Free energy of the four-level solid-on-solid model on the martini lattice

The infinite martini lattice has sites A, B, C and D in each cell (x,y). The bonds are A–B, A–C, A–D(0,−1), B–C, B–D(−1,0), C–D and their translates, where a bare letter means cell 0. Each site has a height h = 0 to 3, with steps gᵢⱼ = |hᵢ − hⱼ|, and eᵢ is 1 at either wall (h = 0 or 3) and 0 between them. The Boltzmann weight has a factor (2/5)^gᵢⱼ for each bond and (1/2)^eᵢ for each site. Z sums these weights on a box of N sites with free boundaries. Bound p = lim (ln Z)/N, which is −βf per site.

Bounds are rounded outwards (lower ones down, upper ones up). Gaps and percentages come from the printed numbers.

Give the states 0, 1, 2, 3 independent probabilities (1/247, 24/247, 214/247, 8/247) on every site. By Gibbs–Bogoliubov, p is at least any state's entropy plus its mean log weight, here 0.4842 + 0.3790 ln(2/5) + 0.0364 ln(1/2), so p ≥ 0.1116.

Order the sites by y, then x, then letter, and write the weight as a product of one factor W per site, which depends on that site and on a few earlier ones, its shield. Summing over the last site turns its W into a number R(shield), and so on backwards, so each site multiplies Z by between min R and max R. Moving a positive factor from some sites in one W to their translates in another leaves p unchanged, and can make R more even. Each site is numbered 0, and its shield 1, 2, … is the first k of its list, but always includes those before the semicolon, with which it interacts.
A: D(0,−1); D(−1,0), D(1,−1), D(2,−1), D(3,−1)
B: A, D(−1,0); D(1,−1), D(2,−1), D(3,−1)
C: B, A; D(1,−1), D(−1,0), D(2,−1)
D: C; D(1,−1), D(−1,0), D(2,−1), D(3,−1)
Shield states are listed up to reflecting the heights.

With nothing moved, only the sites that interact with site 0 matter.
A: W = (2/5)^g₀₁ · (1/2)^e₀, so R(0) = 1/2 + 2/5 + 4/25 + 4/125 = 273/250, R(1) = 1/5 + 1 + 2/5 + 2/25 = 42/25.
B: W = (2/5)^(g₀₁ + g₀₂) · (1/2)^e₀, so R(00) = 0.5000 + 0.1600 + 0.0256 + 0.0020 = 0.6876, R(01) = R(10) = 0.2000 + 0.4000 + 0.0640 + 0.0051 = 0.6691, R(02) = R(13) = 0.0800 + 2×0.1600 + 0.0128 = 0.4128, R(03) = 2×0.0320 + 2×0.0640 = 0.1920, R(11) = 0.080 + 1 + 0.160 + 0.013 = 1.253, R(12) = 2×0.0320 + 2×0.4000 = 0.8640.
C: W = (2/5)^(g₀₁ + g₀₂) · (1/2)^e₀, so R(00) = 0.5000 + 0.1600 + 0.0256 + 0.0020 = 0.6876, R(01) = R(10) = 0.2000 + 0.4000 + 0.0640 + 0.0051 = 0.6691, R(02) = R(13) = 0.0800 + 2×0.1600 + 0.0128 = 0.4128, R(03) = 2×0.0320 + 2×0.0640 = 0.1920, R(11) = 0.080 + 1 + 0.160 + 0.013 = 1.253, R(12) = 2×0.0320 + 2×0.4000 = 0.8640.
D: W = (2/5)^g₀₁ · (1/2)^e₀, so R(0) = 1/2 + 2/5 + 4/25 + 4/125 = 273/250, R(1) = 1/5 + 1 + 2/5 + 2/25 = 42/25.
Hence, rounding outwards, 273/250 × 0.1920 × 0.1920 × 273/250 ≤ e^(4p) ≤ 42/25 × 1.253 × 1.253 × 42/25, and −0.782 ≤ p ≤ 0.373.

At k = 1, move factors from 1 of A to 0 of D; 1 of B to 0 of A; 2 of B to 0 of D; 2 of C to 0 of A; 1 of C to 0 of B; 1 of D to 0 of C and 1,2 of C to 0,1 of B.
A: W = (2/5)^g₀₁ · (1/2)^(e₀ − e₁) · (4/9)^e₀ · (4/7)^e₀, so R(0) = 0.254 + 0.800 + 0.320 + 0.016 = 1.390, R(1) = 0.051 + 1 + 0.400 + 0.020 = 1.471.
B: W = (2/5)^(g₀₁ + g₀₂) · (1/2)^e₀ · (9/4)^e₁ · (7/3)^e₂ · (4/7)^e₀ · (3/4)^g₀₁, so R(00) = 1.5000 + 0.6300 + 0.0756 + 0.0026 ≈ 2.208, R(01) = 1.016, R(02) = 0.5823, R(03) = 0.0960 + 0.2520 + 0.1890 + 0.0405 = 0.5775, R(10) = 1.249, R(11) = 1.158, R(12) = 0.7240, R(13) = 0.7261.
C: W = (2/5)^(g₀₁ + g₀₂) · (1/2)^e₀ · (7/4)^(e₁ + e₂) · (4/9)^e₀ · (4/3)^g₁₂, so R(00) = 0.681 + 0.490 + 0.078 + 0.003 = 1.252, R(01) = R(10) = 0.2074 + 0.9333 + 0.1493 + 0.0053 ≈ 1.295, R(02) = R(13) = 0.1106 + 2×0.4978 + 0.0177 ≈ 1.124, R(03) = 2×0.103 + 2×0.465 = 1.136, R(11) = 0.0356 + 1 + 0.1600 + 0.0057 ≈ 1.201, R(12) = 2×0.0190 + 2×0.5333 ≈ 1.105.
D: W = (2/5)^g₀₁ · (1/2)^(2e₀) · (3/7)^e₀ · (9/4)^e₁, so R(0) = 0.2411 + 0.9000 + 0.3600 + 0.0154 ≈ 1.517, R(1) = 0.043 + 1 + 0.400 + 0.017 = 1.460.
Hence, rounding outwards, 1.390 × 0.5775 × 1.104 × 1.460 ≤ e^(4p) ≤ 1.472 × 2.209 × 1.296 × 1.517, and 0.064 ≤ p ≤ 0.464.

At k = 3, move factors from 1 of A to 0 of D; 1 of B to 0 of A; 2 of B to 0 of D; 2 of C to 0 of A; 1 of C to 0 of B; 1 of D to 0 of C; 1,2 of B to 0,2 of A and 1,2 of C to 0,1 of B.
A: W = (2/5)^g₀₁ · (1/2)^e₀ · (9/4)^e₁ · (7/13)^e₀ · (3/5)^e₀ · (2/3)^g₀₂. The 32 sums run from R(130) = 0.01915 + 0.44444 + 0.26667 + 0.02585 ≈ 0.7561 to R(010) = 0.2423 + 0.9000 + 0.2400 + 0.0103 ≈ 1.393.
B: W = (2/5)^(g₀₁ + g₀₂) · (1/2)^e₀ · (13/7)^e₁ · (11/7)^e₂ · (3/5)^e₀ · (3/2)^g₁₂ · (5/7)^g₀₁. The 32 sums run from R(030) = 0.189 + 0.450 + 0.322 + 0.069 = 1.030 to R(100) = 0.2020 + 0.9429 + 0.1078 + 0.0037 ≈ 1.256.
C: W = (2/5)^(g₀₁ + g₀₂) · (1/2)^e₀ · (5/3)^(e₁ + e₂) · (9/19)^e₀ · (7/5)^g₁₂. The 32 sums run from R(120) = 2×0.021 + 2×0.560 = 1.162 to R(010) = 0.221 + 0.933 + 0.149 + 0.006 = 1.309.
D: W = (2/5)^g₀₁ · (1/2)^e₀ · (4/9)^e₀ · (7/11)^e₀ · (19/9)^e₁, so R(100) = R(101) = R(102) = R(103) = R(110) = R(111) = R(112) = R(113) = R(120) = R(121) = R(122) = R(123) = R(130) = R(131) = R(132) = R(133) = 0.0566 + 1 + 0.4000 + 0.0226 ≈ 1.479, and otherwise R = 1.500.
Hence, rounding outwards, 0.7561 × 1.029 × 1.162 × 1.479 ≤ e^(4p) ≤ 1.393 × 1.257 × 1.310 × 1.500, and 0.072 ≤ p ≤ 0.309.

Next, arbitrary moved factors are optimized for each side separately, the lower one by a local search. The upper bound is then the Markov entropy decomposition, which replaces the entropy per site by that of a site given its shield. Gaps are relative to Δ = p + 0.6783, the gain over uniformly random states, which is 0.896 at the midpoint of the best bounds.
k | shield states | p ≥ | p ≤ | gap/Δ | time
1 | 20 | 0.174 | 0.283 | 12% | 0.3 s
2 | 32 | 0.206 | 0.229 | 2.6% | 0.2 s
3 | 128 | 0.2144 | 0.2204 | 0.67% | 0.5 s
4 | 512 | 0.2162 | 0.2188 | 0.29% | 2 s
5 | 2,048 | 0.21717 | 0.21780 | 0.070% | 36 s

The Bethe approximation, 0.1967, lies 2.3% of Δ below the best lower bound. At k = 4, the upper bound is 0.373 with nothing moved, 0.2972 with one-site factors and 0.2188 with pairs, as with all factors.

The local distribution that attains the k = 5 upper bound has, uncertified, ⟨gᵢⱼ⟩ = 0.326 and ⟨eᵢ⟩ = 0.052, against 0.253 and 0.036 in the product state. With the weight (1/2)^(eᵢ) changed to w^(eᵢ), the bounds on p are these.
w | product state ≥ | k = 4 ≥ | k = 4 ≤
1/5 | 0.090 | 0.1900 | 0.1924
1/3 | 0.099 | 0.2006 | 0.2031
2/5 | 0.104 | 0.2065 | 0.2090
1/2 | 0.111 | 0.2162 | 0.2188
3/5 | 0.119 | 0.2270 | 0.2299
2/3 | 0.124 | 0.2351 | 0.2381
4/5 | 0.134 | 0.2536 | 0.2574